Anticommutation bounds for the Kitaev–Γ model on a 2×4 grid

With Pauli matrices X, Y, Z on 8 sites, H is the sum of
2XᵢXⱼ + YᵢZⱼ + ZᵢYⱼ on i–j = 1–5, 2–6, 3–4, 7–8
2YᵢYⱼ + XᵢZⱼ + ZᵢXⱼ on i–j = 1–2, 3–7, 4–8, 5–6
2ZᵢZⱼ + XᵢYⱼ + YᵢXⱼ on i–j = 2–3, 6–7
Bound its lowest eigenvalue E₀.

Bounds, including those on the stars' eigenvalues, are rounded outwards (lower ones down, upper ones up). Percentages come from the printed bounds.

The 30 terms alone give E₀ ≥ −10×2 − 20×1 = −40. If strings P anticommute in pairs, (Σ cP)² = Σ c². Split H into such groups, and add up their minima:
  2X₁X₅ + 2Y₅Y₆ ≥ −√8
  Y₁Z₅ + Z₁X₂ ≥ −√2
  Z₁Y₅ + Z₅X₆ ≥ −√2
  2X₂X₆ + 2Y₁Y₂ + 2Z₂Z₃ ≥ −√12
  Y₂Z₆ + X₁Z₂ + X₂Y₃ ≥ −√3
  Z₂Y₆ + X₅Z₆ + X₆Y₇ ≥ −√3
  2X₃X₄ + 2Y₄Y₈ ≥ −√8
  Y₃Z₄ + Z₃X₇ + Y₂X₃ ≥ −√3
  Z₃Y₄ + Z₄X₈ ≥ −√2
  2X₇X₈ + 2Y₃Y₇ + 2Z₆Z₇ ≥ −√12
  Y₇Z₈ + X₃Z₇ + Y₆X₇ ≥ −√3
  Z₇Y₈ + X₄Z₈ ≥ −√2
So E₀ ≥ −2×√8 − 4×√2 − 2×√12 − 4×√3 ≥ −25.171.

Or split H into stars, each with half of each of one site's bonds. Their lowest eigenvalues are at least −1.68 for {1,4,5,8} and −2.225 for {2,3,6,7}, so E₀ ≥ −15.62.

From above, take a stabilizer state with X₁X₅ = Z₃Y₄ = Z₇Y₈ = X₁Z₂ = Y₄Y₈ = X₅Z₆ = Z₂Z₃ = −1. Then Z₆Z₇ = X₁X₅·Z₃Y₄·Z₇Y₈·X₁Z₂·Y₄Y₈·X₅Z₆·Z₂Z₃ = −1. The other 22 terms average 0, as each anticommutes with one of these (Y₁Z₅ with X₁Z₂, Z₁Y₅ with X₁Z₂, X₂X₆ with X₁Z₂, Y₂Z₆ with X₁Z₂, Z₂Y₆ with X₅Z₆, X₃X₄ with Y₄Y₈, Y₃Z₄ with Y₄Y₈, X₇X₈ with Y₄Y₈, …). So E₀ ≤ −4×2 − 4×1 = −12.

Diagonalization certifies −14.30892 ≤ E₀ ≤ −14.30891. Relative to that upper bound, the groups are 76% off, the stars 9.2% and the stabilizer state 16%. A moment bound minimizes ⟨H⟩ requiring only ⟨O†O⟩ ≥ 0, for O in the span of 1 and:
  the 24 single Paulis (132 moments after symmetry): E₀ ≥ −37.227, 160% off
  the 30 terms, knowing only which anticommute (Lovász): E₀ ≥ −25.081, 75% off
  the terms, with their true products (174 moments): E₀ ≥ −15.559, 8.7% off
  + all strings on a site or bond (1212 moments, 1 s): E₀ ≥ −14.594, 2.0% off
  + products of touching terms (2955 moments, 12 s): E₀ ≥ −14.342, 0.23% off

Uncertified means of each type of term:
term | Lovász | last relaxation | a ground state
XX | −0.648 | −0.497 | −0.491
YZ | −0.648 | −0.062 | −0.066
ZY | −0.648 | −0.369 | −0.373
YY | −0.648 | −0.497 | −0.491
XZ | −0.648 | −0.369 | −0.373
ZX | −0.648 | −0.062 | −0.066
ZZ | −0.545 | −0.540 | −0.537
XY | −0.545 | −0.065 | −0.070
YX | −0.545 | −0.324 | −0.323